Exactly solvable pieces for the mixed-spin (3/2, 1) Heisenberg model on a 1/6-depleted honeycomb lattice, J = (1, −1/3, 1, 1/3)

Spins 3/2 (A and C sites) and 1 (B sites) sit on an infinite honeycomb lattice with 1/6 of its sites removed. Its 2D cell has ten sites (A1 to A4, B1, B2, C1 to C4), and A3(1,0) is A3 shifted by (1,0) cells. Each cell's twelve bonds form four symmetry classes:
class 1, J₁ = 1: A1–B1, A2–B1, A3–B2, A4–B2 (making three-site paths)
class 2, J₂ = −1/3: C1–C2, C3–C4 (making dimers)
class 3, J₃ = 1: A1–A3(1,0), A2–A4(1,1) (making dimers)
class 4, J₄ = 1/3: A1–C1, A2–C3, A3–C2, A4–C4(0,−1) (making dimers)
H = Σ J Sᵢ·Sⱼ counts each bond once, with ħ = 1. Bound the ground-state energy per site, e.

Decimal bounds are rounded outwards (lower ones down, upper ones up). Gaps and percentages come from the printed numbers.

Let cₖ be the mean of ⟨S·S⟩ over class k. The classes have 2/5, 1/5, 1/5 and 2/5 bonds per site, so e = (2/5)c₁ − (1/15)c₂ + (1/5)c₃ + (2/15)c₄. An operator inequality on a small piece, averaged over its symmetry copies, constrains c₁, c₂, c₃ and c₄ in any state. Minimizing e under such constraints gives a lower bound. A piece's sites are numbered as listed, and a sum of spins shares its letter with its quantum number.

Single bonds allow −5/2 ≤ c₁ ≤ 3/2 for spins 1 and 3/2 and −15/4 ≤ c₂, c₃, c₄ ≤ 9/4 for spins 3/2 and 3/2, so e ≥ −12/5, with the optimum c = (−5/2, 9/4, −15/4, −15/4).

Stars.
(a) On the two-arm star {A1, B1, A3(1,0)}, K = S₂+S₃ and T = S₁+K give S₁·K = (1/2)T(T+1) − (1/2)K(K+1) − 15/8, with minimum −21/4 at (K, T) = (5/2, 1) (next −15/4 at (3/2, 0), then −13/4 at (5/2, 2)). Its bonds 1–2 (class 1) and 1–3 (class 3) give c₁ + c₃ ≥ −21/4, which the last optimum's −25/4 violates.
(b) On the two-arm star {B1, A1, A2}, K = S₂+S₃ and T = S₁+K give S₁·K = (1/2)T(T+1) − (1/2)K(K+1) − 1, with minimum −4 at (K, T) = (3, 2) (next −3 at (2, 1), then −2 at (1, 0)). Its two bonds of class 1 give 2c₁ ≥ −4, which the last optimum's −5 violates.
(c) On the three-arm star {A1, B1, C1, A3(1,0)}, K = S₂+S₃+S₄ and T = S₁+K give S₁·K = (1/2)T(T+1) − (1/2)K(K+1) − 15/8, with minimum −15/2 at (K, T) = (4, 5/2) (next −6 at (3, 3/2), then −9/2 at (2, 1/2)). Its bonds 1–2 (class 1), 1–4 (class 3) and 1–3 (class 4) give c₁ + c₃ + c₄ ≥ −15/2, which the last optimum's −10 violates.
By c₂ ≤ 9/4, (a), (b) and (c), e = (1/15)(−c₂) + (1/15)(c₁ + c₃) + (1/10)(2c₁) + (2/15)(c₁ + c₃ + c₄) ≥ −3/20 − 7/20 − 2/5 − 1 = −19/10, now at c = (−2, 9/4, −13/4, −9/4).

Trial states give upper bounds.
Put B1, B2, C1, C2, C3 and C4 down and A1, A2, A3 and A4 up, reversing with each step along the first axis. Then 4 of 4, 0 of 2, 2 of 2 and 4 of 4 bonds are antiparallel, so c = (−3/2, 9/4, −9/4, −9/4) and e ≤ −3/2 = −1.5.
On each antiparallel bond, with i up and j down, now apply exp(−2iθ SˣᵢSʸⱼ), and write s = sin θ, u = cos θ. These gates commute, and a partner of spin S shortens a site's mean spin by u^(2S). Summing 2S over a site's partners gives m = 8 (A1, A2, A3, A4), 6 (B1, B2) and 3 (C1, C2, C3, C4). With g = uᵐ⁻¹, a gated bond's ⟨S·S⟩ is multiplied by gᵢgⱼ + s(gᵢ + gⱼ), and any other's by u^(2S) for each partner that its ends don't share:
  c₁ = −(3/2)u¹² − (3/2)su⁵ − (3/2)su⁷
  c₂ = (9/4)u⁶
  c₃ = −(9/4)u¹⁴ − (9/2)su⁷
  c₄ = −(9/4)u⁹ − (9/4)su² − (9/4)su⁷
At s = 0.14, c ≈ (−1.7278, 2.1203, −2.5467, −2.6610) and e ≤ −1.6966.
Or isolate the two-arm stars {A3(1,0), B2(1,0), A1} and {A2, B1, A4(1,1)} and the bonds {C1, C2} and {C3, C4}, repeated in every cell. Rotation-averaged ground states make all other bonds vanish. On {A3(1,0), B2(1,0), A1}, the levels are those of (a). So e ≤ (−2 × 21/4 − 2 × 3/4)/10 = −6/5 = −1.2.

Each row keeps the pieces above it, except in the last column. Gaps run from the exact fractions above to the −1.6966 of the gated state, relative to its magnitude.
pieces added | inequalities kept for these pieces (the strongest for each left side) | e ≥ | gap | e ≥ from these and single bonds
single bonds | 8 | −2.4000 | 41% | −2.4000
stars | 6 | −1.9000 | 12% | −1.9000
Of the inequalities kept in all rows together, three aren't printed above, as no bound in the table needs them.

So −1.9000 ≤ e ≤ −1.6966. The gated state leaves slack 0.1297 in c₂ ≤ 9/4, 0.9755 in (a), 0.5444 in (b) and 0.5645 in (c). Multiplied by 1/15, 1/15, 1/10 and 2/15, that is 4%, 32%, 27% and 37% of the gap of 0.2034. With e ≤ −1.6966, the inequalities above force −2.000 ≤ c₁ ≤ −1.112; c₂ ≥ −0.801; c₃ ≤ −1.233; c₄ ≤ −0.724.